Frustrating spins 1/2 on a closed ladder of 4 rungs with crossed diagonals

All 8 sites have spin s = 1/2. H = Σ J Sᵢ·Sⱼ over 20 bonds:
J = 3 on 1–2, 1–4, 2–3, 3–4, 5–6, 5–8, 6–7, 7–8
J = 1 on 1–5, 2–6, 3–7, 4–8
J = x on 1–6, 1–8, 2–5, 2–7, 3–6, 3–8, 4–5, 4–7
As x rises from 0, bound the first point x* at which the ground state's total spin changes.

Bounds are rounded outwards (lower ones down, upper ones up), and the intercepts and slopes of the states' lines are rounded up.

Write H = A + xB. For x ≤ 0, Lieb–Mattis applies to the sublattices {1,3,6,8} and {2,4,5,7}, of spins 4×1/2 = 2 and 4×1/2 = 2, so S = 0. Let E be the lowest energy with S = 0, and F that of the other 4 sectors. Certified diagonalization (<0.1 s) gives, at x = 0:
S | multiplets | energy ≥ | slope ⟨B⟩ ≤
0 | 14 | −12.261 | 0.882
1 | 28 | −9.773 | 1.567
2 | 20 | −6.022 | 1.357
3 | 7 | −0.001 | 2.001
The one sector left out has energy ≥ 6.999.

Split B into solvable pieces, with S(…) summing spins:
  S(1,3)·S(6,8) ≥ −1×(1 + 1) = −2; likewise S(2,4)·S(5,7)
So B ≥ −2×2 = −4. By Weyl, F ≥ −9.773 − 4x while E's state at x = 0 gives E ≤ −12.26 + 0.882x, so x* ≥ 2.487/4.882 ≥ 0.509.

E and F are concave, so they lie above their chords and below their states' lines ⟨A⟩ + x⟨B⟩. The spin holds while one of E's lines is under F's chords, and has changed once one of F's lines is under E's chords.
x = 2: E ≥ −14.215 with line −9.208 − 2.502x, and F ≥ −11.654 (S = 1) with line −7.329 − 2.162x.
  [0, 2] is safe: at worst, where two of E's lines meet at 3.052/3.384, −11.464 < −10.622.

So S = 0 for every x up to 2, and x* is larger, if it exists. Classical spins start to cant near 0.500. Further diagonalization finds a ground state with S = 0 at x = 3, 5 and 10.